Metropolis dynamics of binary sequences without 1101 or 111

Each site of an infinite chain holds 0 or 1. There may be no string 1101 and no string 111. A configuration's weight has a factor 1/2 for each 1. Each site flips at the rate min(1, new weight/old weight). Bound the generator's gap Δ in equilibrium.

All bounds are rounded outwards (lower ones down, upper ones up). The percentage width comes from the printed bounds, as does the percentage after “at least”, which is rounded down.

Minus the generator is H = Σhᵢ, where hᵢ flips site i (the dot), and is a projector times the sum g of its two rates:
context | 0 → 1 | 1 → 0 | g
000·000 000·001 000·010 000·011 000·100 001·000 001·001 010·000 010·001 010·010 010·011 010·100 100·000 100·001 100·010 100·011 and 3 more | 1/2 | 1 | 3/2
Elsewhere its value is forced.
The moves connect all fillings of 3 or more sites, so only constants are invariant.

Path coupling gives Δ ≥ κ if a one-site difference between two copies always heals faster, by κ, than it spreads. It spreads to a neighbour at the difference of that neighbour's two flip rates. The worst contexts, one for each net rate:
context | healing rate | spreading rates at offsets −3,−2,−1,1,2,3 | net
000000·000000 | 3/2 | 0, 0, 0, 0, 0, 0 | 3/2
000000·001000 | 3/2 | 0, 0, 0, 1/2, 0, 0 | 1
000000·010000 | 3/2 | 0, 0, 1/2, 1/2, 0, 0 | 1/2
000000·100000 | 3/2 | 0, 0, 1/2, 0, 1/2, 1/2 | 0
000100·100000 | 3/2 | 0, 1/2, 1/2, 0, 1/2, 1/2 | −1/2
So it fails.

On 2 free sites (in parentheses) between fixed ones, the nonzero blocks of H are
000(00,01,10,11)000 (and 5 more with this spectrum): [[2,−1,−1,0], [−2,3,0,−1], [−2,0,3,−1], [0,−2,−2,4]]/2, eigenvalues 0, 3/2 (×2), 3
000(00,01,10)010 (and 16 more with this spectrum): [[2,−1,−1], [−2,2,0], [−2,0,2]]/2, eigenvalues 0, 1, 2
000(00,10)101 (and 12 more with this spectrum): [[1,−1], [−2,2]]/2, eigenvalues 0, 3/2

On 3 free sites, the slowest blocks of H are
000(000,001,010,100,101,110)010 (and 5 more with this spectrum): [[3,−1,−1,−1,0,0], [−2,3,0,0,−1,0], [−2,0,3,0,0,−1], [−2,0,0,4,−1,−1], [0,−2,0,−2,4,0], [0,0,−2,−2,0,4]]/2, eigenvalues 0, 1, 3/2, 2, 5/2, …
000(000,001,010,100,101)100 (and 6 more with this spectrum): [[3,−1,−1,−1,0], [−2,3,0,0,−1], [−2,0,2,0,0], [−2,0,0,3,−1], [0,−2,0,−2,4]]/2, characteristic polynomial x(2x − 3)(x − 2)(4x² − 16x + 11), eigenvalues 0, (4 − √5)/2, 3/2, 2, (4 + √5)/2
000(000,010,100)101 (and 12 more with this spectrum): [[2,−1,−1], [−2,2,0], [−2,0,2]]/2, eigenvalues 0, 1, 2
001(000,001,010,100)010 (and 5 more with this spectrum): [[3,−1,−1,−1], [−2,2,0,0], [−2,0,2,0], [−2,0,0,2]]/2, eigenvalues 0, 1 (×2), 5/2

The transfer matrix on 000, 001, 010, 011, 100, 101, 110 is [[2,1,0,0,0,0,0], [0,0,2,1,0,0,0], [0,0,0,0,2,1,0], [0,0,0,0,0,0,2], [2,1,0,0,0,0,0], [0,0,2,1,0,0,0], [0,0,0,0,2,0,0]]/2. From x³(4x⁴ − 4x³ − 2x² − 1) = 0 its top eigenvalue is 1.434, with left vector (1, 0.5000, 0.4609, 0.2304, 0.4336, 0.1607, 0.1607) and right (1, 0.8672, 1, 0.4866, 1, 0.8672, 0.6975). Unrounded, these give P(0000) = 0.259, P(0001) = 0.112, P(0010) = 0.130, P(0011) = 0.0315, P(0100) = 0.119, P(0101) = 0.0518, P(0110) = 0.0417, P(1000) = 0.112, P(1001) = 0.0487, P(1010) = 0.0417, P(1011) = 0.0101, P(1100) = 0.0417, which add up to 1 before rounding.

Upper bounds. A test function Σₓe^(ikx)uₓ gives Δ ≤ f/S, its Dirichlet form over its variance, per site. Below, [w] is 1 where the string w occurs and 0 elsewhere. For u = [0] at k = π, f sums probability × rate × |change|² over one direction of each move that contributes: (1→0) 0.255 × 1 × 1. S is the Fourier sum of the covariances at all distances, and both come from unrounded values. The best few distinct bounds from each length of string, with k the best multiple of π/2 or π/3 for each u:
u | mean | covariance at distance 0, 1, … | k | S | f | Δ ≤
[0] | 0.745 | 0.190, −0.0231, −0.0130 | π | 0.231 | 0.255 | 1.11
[01] | 0.213 | 0.168, −0.0453, 0.00647 | π | 0.305 | 0.338 | 1.11
[10] | 0.213 | 0.168, −0.0453, −0.00366 | 2π/3 | 0.223 | 0.296 | 1.33
[010] | 0.171 | 0.142, −0.0293, 0.0123 | π | 0.231 | 0.255 | 1.11
[101] | 0.0518 | 0.0491, −0.00268, 0.00992 | π | 0.0824 | 0.129 | 1.57
[0101] | 0.0518 | 0.0491, −0.00268, 0.00992, −0.00268 | π | 0.0824 | 0.129 | 1.57
Optimizing u on 4, 5, 6, 7, 9 sites (5, 9, 16, 28, 86 parameters, 0.1 s) gives Δ ≤ 1.0446, 1.0412, 1.0407, 1.0399, 1.0399 at k = π.

Lower bounds. Let εₘ be the least nonzero level of m consecutive terms with the worst fixed boundary. Terms more than 3 apart commute, so their products are ≥ 0, and ‖h‖ ≤ 3/2. Squaring the block and adding its translates, as Knabe did, then gives Δ ≥ (mεₘ − 3² × 3/2)/(m − 3), which no length below makes positive. More flexibly, a semidefinite program makes Σᵢⱼhᵢhⱼ/(m − |i − j|) − γΣhᵢ/m + Y⊗1 − 1⊗Y ≥ 0 on the block, where Y acts on the excited states of m − 1 terms, within each class of strings that they connect. Over all translates Y cancels and only distant products are missing, so H² ≥ γH and Δ ≥ γ.
m | largest matrix | εₘ ≥ | that boundary | unknowns in Y | γ | seconds
4 | 12 | 0.8285 | 001…010 | 380 | 0.964 | 0.3
5 | 21 | 0.8285 | 001…101 | 1297 | 1.0333 | 0.9
6 | 37 | 0.8808 | 001…010 | 4220 | 1.0376 | 14
7 | 65 | 0.8808 | 001…101 | – | not run | 0.04
8 | 114 | 0.8881 | 001…100 | – | not run | 0.1
9 | 200 | 0.8859 | 001…100 | – | not run | 0.4

What mattered at m = 5. Each version of that inequality is limited by a worst block state (uncertified), whose products at distance 0, 1, … add up to about the best γ, in units of its energy. With Y = 0 it has 39, 13, 36, 12, ≈0% of its energy on successive terms (averaged over degenerate states), whereas Y forces equal shares.
version | % of its energy in the leading contexts | products by distance | γ
Y = 0 | 100·001: 29, 001·000: 14, 101·000: 14, 101·001: 13, the rest: 30 | 1.500, −0.487, −0.473, 0.017, ≈0 | 0.557
no products beyond distance 3 | 000·100: 11, 001·000: 11, 000·000: 10, 100·000: 7, the rest: 61 | 1.500, −0.121, −0.300, −0.103 | 0.976
full | 000·100: 14, 000·010: 12, 000·000: 11, 010·000: 11, the rest: 52 | 1.500, −0.366, 0.140, −0.249, 0.008 | 1.0333

So 1.0376 ≤ Δ ≤ 1.0399, a width of 0.22% of the upper bound. The level ε₉ ≤ 0.8860, with 20, 6, 14, 5, 1, 1, 14, 28, 11% of its energy on successive terms (averaged over its degenerate states), lies at least 14% below Δ: the ends put it inside the bulk gap.